Ising model on the strained kagome lattice, with J₁, J₂, J₃ and J₄″

The infinite strained kagome lattice has sites (1,−1), (1,1) of type A and (2,0) of type B, repeated with periods (4,0) and (2,2), with metric R² = x² + 4y². Each site has a spin σ = ±1, and H = Σ J σᵢσⱼ, counting each pair once, with couplings labelled by symmetry class.

class | R² | example | pairs per site
1 | 4 | (−1,1) to (1,1), A–A | 2/3
2 | 5 | (1,1) to (2,0), A–B | 4/3
3 | 13 | (1,1) to (−2,0), A–B | 4/3
4″ | 16 | (−2,0) to (2,0), B–B | 1/3

Bound the ground-state energy per site, E₀, for (J₁, J₂, J₃, J₄″) = (−4, 2, −3, 3), (2, 1, 2, 2), (4, −1, 1, 1) and (−12, 3, −2, 5).

With spatial averages C = ⟨σᵢσⱼ⟩, the energy per site is E = (2/3)J₁C₁ + (4/3)J₂C₂ + (4/3)J₃C₃ + (1/3)J₄″C₄″. An inequality that holds in every state of a small cluster can be averaged over all the cluster's symmetry images. That makes it a linear constraint on these moments in any configuration, periodic or not. Below, a, b, c, … are the values on a cluster's sites, in order, and brackets give the classes of their pairs. Each step adds a constraint that the last optimum violates, and minimizes E again. The steps were picked from a wider search, with the final certificate known.

For (−4, 2, −3, 3), E = −(8/3)C₁ + (8/3)C₂ − 4C₃ + C₄″. Term by term, E ≥ −31/3 at the moments (C₁, C₂, C₃, C₄″) = (1, −1, 1, −1).
On the triangle a (2,0), b (−1,1), c (1,1) [bc in class 1; ac in 2; ab in 3], ⟨(a−b+c)²⟩ = 3 − 2C₁ + 2C₂ − 2C₃ ≥ 1, as the sum is odd, so L₁ = 1 − C₁ + C₂ − C₃ ≥ 0. It was −2 at the last optimum; now linear programming gives E ≥ −5 at (1, 1, 1, −1).
On the triangle a (−2,0), b (2,0), c (1,1) [bc in 2; ac in 3; ab in 4″], (a+b−c)² ≥ 1 gives L₂ = 1 − C₂ − C₃ + C₄″ ≥ 0. It was −2, but (−1, −1, 1, −1) still reaches −5.
On (−1,1), (1,1), (0,2) [ab in 1; ac, bc in 2], (a+b+c)² ≥ 1 gives L₃ = 1 + C₁ + 2C₂ ≥ 0. It was −2; now E ≥ −13/3 at (0, −1/2, 1/2, −1).
The certificate is E + 13/3 = 3L₁ + L₂ + (1/3)L₃, in which no term is negative. From above, a search of periodic cells suggests σ = +1 only where x ≡ 0 mod 3 (9-site cell). Per cell 4 of 6, 8 of 12, 0 of 12 and 2 of 3 pairs are antiparallel, and the moments are (−1/3, −1/3, 1, −1/3), so E₀ = −13/3.
Relative to the ordering energy (a uniformly random configuration’s energy minus this one’s), 13/3, the gap went 138%, 15%, 15%, 0, and dropping one constraint reopens it to 138% (L₁), 15% (L₂) or 15% (L₃). The simpler choice of σ = +1 only at (2,0), with periods (2,2), (6,−2) (6-site cell) has moments (1, 0, 0, −1), so the certificate's nonzero term is L₃ = 2, and it lies (1/3)·2 = 2/3 above the lower bound.

For (2, 1, 2, 2), E = (4/3)C₁ + (4/3)C₂ + (8/3)C₃ + (2/3)C₄″. With L₁ to L₃, E ≥ −14/3 at (−1, 0, −1, −1).
On the sites of L₁, (a+b+c)² ≥ 1 gives L₄ = 1 + C₁ + C₂ + C₃ ≥ 0. It was −1; now E ≥ −10/3 at (−1, 1, −1, −1).
On the sites of L₃, (a+b−c)² ≥ 1 gives L₅ = 1 + C₁ − 2C₂ ≥ 0. It was −2, but (−1/3, 1/3, −1, −1) still reaches −10/3.
On the sites of L₂, (a+b+c)² ≥ 1 gives L₆ = 1 + C₂ + C₃ + C₄″ ≥ 0. It was −2/3; now E ≥ −26/9 at (−1/3, 1/3, −1, −1/3).
The certificate is E + 26/9 = (10/9)L₄ + (2/9)L₅ + (2/3)L₆ + (8/9)(1 + C₃). Take σ = −1 only where x ≡ 0, 1, 2 mod 6 (9-site cell). Per cell 4 of 6, 4 of 12, 12 of 12 and 2 of 3 pairs are antiparallel, which matches the optimum, so E₀ = −26/9.
Relative to the ordering energy, 26/9, the gap went 62%, 15%, 15%, 0, and dropping one constraint reopens it to 38% (L₄), 15% (L₅) or 15% (L₆). For general couplings the multipliers are (4J₁ + 4J₂ − J₄″)/9 on L₄, (2J₁ − 4J₂ + J₄″)/9 on L₅, J₄″/3 on L₆ and (12J₃ − 4J₁ − 4J₂ − 2J₄″)/9 on (1 + C₃). Varying J₄″ alone, the proof holds for 0 ≤ J₄″ ≤ 6. Below 0 the structure is beaten by σ = +1 on type A and σ = −1 on type B, with moments (1, −1, −1, 1). Above 6 it is beaten by σ = −1 only at (2,0), (3,1), (1,3), with periods (2,2), (6,−2) (6-site cell), with moments (−1, 0, 0, −1).

For (4, −1, 1, 1), E = (8/3)C₁ − (4/3)C₂ + (4/3)C₃ + (1/3)C₄″. With L₁ to L₆, E ≥ −3 at (−1, 0, 0, −1).
The certificate is E + 3 = (4/3)L₄ + (4/3)L₅ + (1/3)(1 + C₄″). Take σ = −1 only at (2,0), (3,1), (1,3), with periods (2,2), (6,−2) (6-site cell). Per cell 4 of 4, 4 of 8, 4 of 8 and 2 of 2 pairs are antiparallel, which matches the optimum, so E₀ = −3.
Relative to the ordering energy, 3, dropping one constraint reopens the gap to 33% (L₄) or 89% (L₅). For general couplings the multipliers are 4J₃/3 on L₄, (2J₃ − 2J₂)/3 on L₅, (2J₁ + 2J₂ − 6J₃)/3 on (1 + C₁) and J₄″/3 on (1 + C₄″). Varying J₂ alone, the proof holds for −1 ≤ J₂ ≤ 1.

For (−12, 3, −2, 5), E = −8C₁ + 4C₂ − (8/3)C₃ + (5/3)C₄″. With L₁ to L₆, E ≥ −29/3 at (1, 0, 0, −1).
The certificate is E + 29/3 = (10/3)L₁ + (2/3)L₆ + (14/3)(1 − C₁) + (1 + C₄″). Take σ = +1 only at (2,0), with periods (2,2), (6,−2) (6-site cell). Per cell 0 of 4, 4 of 8, 4 of 8 and 2 of 2 pairs are antiparallel, which matches the optimum, so E₀ = −29/3.
Relative to the ordering energy, 29/3, dropping one constraint reopens the gap to 69% (L₁) or 14% (L₆). As C₃ = −(1/2)L₁ + (1/2)L₆ + (1/2)(1 − C₁) − (1/2)(1 + C₄″), any configuration within ε of E₀ has −(1/2)ε ≤ C₃ ≤ (3/4)ε.

The searches whose results were kept took 0.4 s.